A sum of squares for spinless fermions on a graph of five sites and seven bonds

The c are fermion operators, and n = c†c. There are N particles. Enclose the lowest eigenvalue E₀ of
  (a) H = 3n₁n₂ + 3n₁n₃ + 2n₂n₃ + 3n₂n₄ + 3n₂n₅ + 3n₃n₄ + 3n₃n₅ − (2c†₁c₂ + 2c†₁c₃ + c†₂c₃ + 2c†₂c₄ + 2c†₂c₅ + 2c†₃c₄ + 2c†₃c₅ + h.c.); N = 2
  (b) H = −2n₁n₂ − 2n₁n₃ − 2n₂n₃ − 2n₂n₄ − 2n₂n₅ − 2n₃n₄ − 2n₃n₅ − (3c†₁c₂ + 3c†₁c₃ + c†₂c₃ + 3c†₂c₄ + 3c†₂c₅ + 3c†₃c₄ + 3c†₃c₅ + h.c.); N = 3

(a) The aim is to write the energy as a constant plus squares A†A, whose means cannot be negative. H is unchanged by complex conjugation and the site permutations (1 4 5), (1 4) and (2 3). Average the ground state over the group that these generate, and write ≃ between operators that then have equal means. Then H ≃ −24c†₁c₂ − 2c†₂c₃ + 18n₁n₂ + 2n₂n₃. Take
  A₁ = 3c₁ − 2c₂ − 6c₃ + 4c₄ + 5c₅ − 15n₁c₂ + 7n₁c₃ − n₂c₃
    A₁†A₁ = 9n₁ + 4n₂ + 36n₃ + 16n₄ + 25n₅ + 285n₁n₂ − 35n₁n₃ + 13n₂n₃ − 14n₁n₂n₃ − (6c†₁c₂ + 18c†₁c₃ − 12c†₁c₄ − 15c†₁c₅ − 12c†₂c₃ + 8c†₂c₄ + 10c†₂c₅ + 24c†₃c₄ + 30c†₃c₅ − 20c†₄c₅ + 29n₁c†₂c₃ + 60n₁c†₂c₄ + 75n₁c†₂c₅ − 28n₁c†₃c₄ − 35n₁c†₃c₅ + 3n₂c†₁c₃ + 4n₂c†₃c₄ + 5n₂c†₃c₅ + h.c.) ≃ 50n₁ + 40n₂ − 192c†₁c₂ + 94c†₁c₄ + 24c†₂c₃ + 250n₁n₂ + 13n₂n₃ − 58n₁c†₂c₃ − 144n₁c†₂c₄ − 24n₂c†₁c₃ − 14n₁n₂n₃
  A₂ = 5c†₁ + 6c†₂ + 6c†₃ + 3c†₄ + 4c†₅ − n₂c†₃ − 4n₄c†₂ − 4n₄c†₃
    A₂†A₂ = 122 − 25n₁ − 47n₂ − 36n₃ − 73n₄ − 16n₅ + 11n₂n₃ + 40n₂n₄ + 32n₃n₄ − 8n₂n₃n₄ − (30c†₁c₂ + 30c†₁c₃ + 15c†₁c₄ + 20c†₁c₅ + 30c†₂c₃ + 6c†₂c₄ + 24c†₂c₅ + 6c†₃c₄ + 24c†₃c₅ + 12c†₄c₅ − 5n₂c†₁c₃ − 3n₂c†₃c₄ − 4n₂c†₃c₅ − 20n₄c†₁c₂ − 20n₄c†₁c₃ − 28n₄c†₂c₃ − 16n₄c†₂c₅ − 16n₄c†₃c₅ + h.c.) ≃ 122 − 114n₁ − 83n₂ − 240c†₁c₂ − 94c†₁c₄ − 60c†₂c₃ + 72n₁n₂ + 11n₂n₃ + 56n₁c†₂c₃ + 144n₁c†₂c₄ + 24n₂c†₁c₃ − 8n₁n₂n₃
  (Σn − 2) ≃ −2 + 3n₁ + 2n₂, whose mean is 0
Let W = A₁†A₁ + A₂†A₂ + 21(Σn − 2), and compare it with the energy term by term:
operator | coefficient in W | in 18H
c†₁c₂ | −192 − 240 = −432 | −432
c†₂c₃ | 24 − 60 = −36 | −36
n₁n₂ | 250 + 72 = 322 | 324
n₂n₃ | 13 + 11 = 24 | 36
n₁ | 50 − 114 + 21·3 = −1 | 0
c†₁c₄ | 94 − 94 = 0 | 0
n₂c†₁c₃ | −24 + 24 = 0 | 0
n₂ | 40 − 83 + 21·2 = −1 | 0
n₁c†₂c₃ | −58 + 56 = −2 | 0
n₁c†₂c₄ | −144 + 144 = 0 | 0
n₁n₂n₃ | −14 − 8 = −22 | 0
1 | 122 + 21·(−2) = 80 | 0
So 18H ≃ W − 80 + n₁ + n₂ + 2n₁n₂ + 12n₂n₃ + 2n₁c†₂c₃ + 22n₁n₂n₃. As ⟨W⟩ ≥ 0 and products of n's have means in [0, 1] and the other terms in [−½, ½], E₀ ≥ (−80 − 1)/18 = −9/2 = −4.5.

For an upper bound, take the state (unnormalized; a ket lists its sites' occupations, and its own creation operators stand in the order of those sites):
  2|11000⟩ + 2|10100⟩ + 3|10010⟩ + 3|10001⟩ + |01010⟩ + |01001⟩ + |00110⟩ + |00101⟩ on sites 1, 2, 3, 4 and 5, with ⟨c†₁c₂⟩ = ⟨c†₁c₃⟩ = ⟨c†₂c₃⟩ = ⟨c†₂c₄⟩ = ⟨c†₂c₅⟩ = ⟨c†₃c₄⟩ = ⟨c†₃c₅⟩ = 1/5, ⟨n₁n₂⟩ = ⟨n₁n₃⟩ = 2/15, ⟨n₂n₃⟩ = 0, ⟨n₂n₄⟩ = ⟨n₂n₅⟩ = ⟨n₃n₄⟩ = ⟨n₃n₅⟩ = 1/30
This gives −26·(1/5) = −26/5 from the hopping and 6·(2/15) + 12·(1/30) = 6/5 from the interaction. So ⟨H⟩ = −4.

Hence −4.5 ≤ E₀ ≤ −4, a gap of 9.6% of the energy that the trial state gains by hopping (5.2). Numerically (uncertified) E₀ ≈ −4.0000, so the lower bound has all of the slack. Of the unrounded lower bound's slack in the ground state, in shares rounded to add up, the squares in turn hold 29%, 49%, and the leftover terms 22%.

(b) Average as before. Then H ≃ −36c†₁c₂ − 2c†₂c₃ − 12n₁n₂ − 2n₂n₃. Take
  A₁ = 4c₁ − 5c₂ − 4c₃ + 4c₄ + 4c₅ + n₂c₃ + n₃c₂
    A₁†A₁ = 16n₁ + 25n₂ + 16n₃ + 16n₄ + 16n₅ − 16n₂n₃ − (20c†₁c₂ + 16c†₁c₃ − 16c†₁c₄ − 16c†₁c₅ − 20c†₂c₃ + 20c†₂c₄ + 20c†₂c₅ + 16c†₃c₄ + 16c†₃c₅ − 16c†₄c₅ − 4n₂c†₁c₃ − 4n₂c†₃c₄ − 4n₂c†₃c₅ − 4n₃c†₁c₂ − 4n₃c†₂c₄ − 4n₃c†₂c₅ + h.c.) ≃ 48n₁ + 41n₂ − 216c†₁c₂ + 96c†₁c₄ + 40c†₂c₃ − 16n₂n₃ + 48n₂c†₁c₃
  A₂ = 4n₃c†₅ + 5n₅c†₃
    A₂†A₂ = 16n₃ + 25n₅ − 41n₃n₅ − (20c†₃c₅ + h.c.) ≃ 25n₁ + 16n₂ − 40c†₁c₂ − 41n₁n₂
  A₃ = 4c†₁ + 6c†₂ + 5c†₃ + 4c†₄ + 4c†₅ + 2n₂c†₃
    A₃†A₃ = 109 − 16n₁ − 12n₂ − 25n₃ − 16n₄ − 16n₅ − 24n₂n₃ − (24c†₁c₂ + 20c†₁c₃ + 16c†₁c₄ + 16c†₁c₅ + 42c†₂c₃ + 24c†₂c₄ + 24c†₂c₅ + 20c†₃c₄ + 20c†₃c₅ + 16c†₄c₅ + 8n₂c†₁c₃ + 8n₂c†₃c₄ + 8n₂c†₃c₅ + h.c.) ≃ 109 − 48n₁ − 37n₂ − 264c†₁c₂ − 96c†₁c₄ − 84c†₂c₃ − 24n₂n₃ − 48n₂c†₁c₃
  (Σn − 3) ≃ −3 + 3n₁ + 2n₂, whose mean is 0
Let W = A₁†A₁ + 6A₂†A₂ + A₃†A₃ − 50(Σn − 3):
operator | in W | in 20H
c†₁c₂ | −216 + 6·(−40) − 264 = −720 | −720
c†₂c₃ | 40 − 84 = −44 | −40
n₁n₂ | 6·(−41) = −246 | −240
n₂n₃ | −16 − 24 = −40 | −40
n₁ | 48 + 6·25 − 48 − 50·3 = 0 | 0
c†₁c₄ | 96 − 96 = 0 | 0
n₂c†₁c₃ | 48 − 48 = 0 | 0
n₂ | 41 + 6·16 − 37 − 50·2 = 0 | 0
1 | 109 − 50·(−3) = 259 | 0
So 20H ≃ W − 259 + 4c†₂c₃ + 6n₁n₂. Thus E₀ ≥ (−259 − 2)/20 = −13.05.

For an upper bound, take the state:
  2|11100⟩ + |11010⟩ + |11001⟩ − |10110⟩ − |10101⟩ − |01110⟩ − |01101⟩ on sites 1, 2, 3, 4 and 5, with ⟨c†₁c₂⟩ = ⟨c†₁c₃⟩ = ⟨c†₂c₄⟩ = ⟨c†₂c₅⟩ = ⟨c†₃c₄⟩ = ⟨c†₃c₅⟩ = ⟨n₂n₄⟩ = ⟨n₂n₅⟩ = ⟨n₃n₄⟩ = ⟨n₃n₅⟩ = 1/5, ⟨c†₂c₃⟩ = −1/5, ⟨n₁n₂⟩ = ⟨n₁n₃⟩ = ⟨n₂n₃⟩ = 3/5
This gives −36·(1/5) − 2·(−1/5) = −34/5 from the hopping and −6·(3/5) − 8·(1/5) = −26/5 from the interaction. So ⟨H⟩ = −12.

Hence −13.05 ≤ E₀ ≤ −12, a gap of 15% of the energy that the trial state gains by hopping (6.8). Numerically E₀ ≈ −12.0000, so the lower bound has all of the slack. The squares hold 4%, 80%, 1%, and the leftover terms 15%.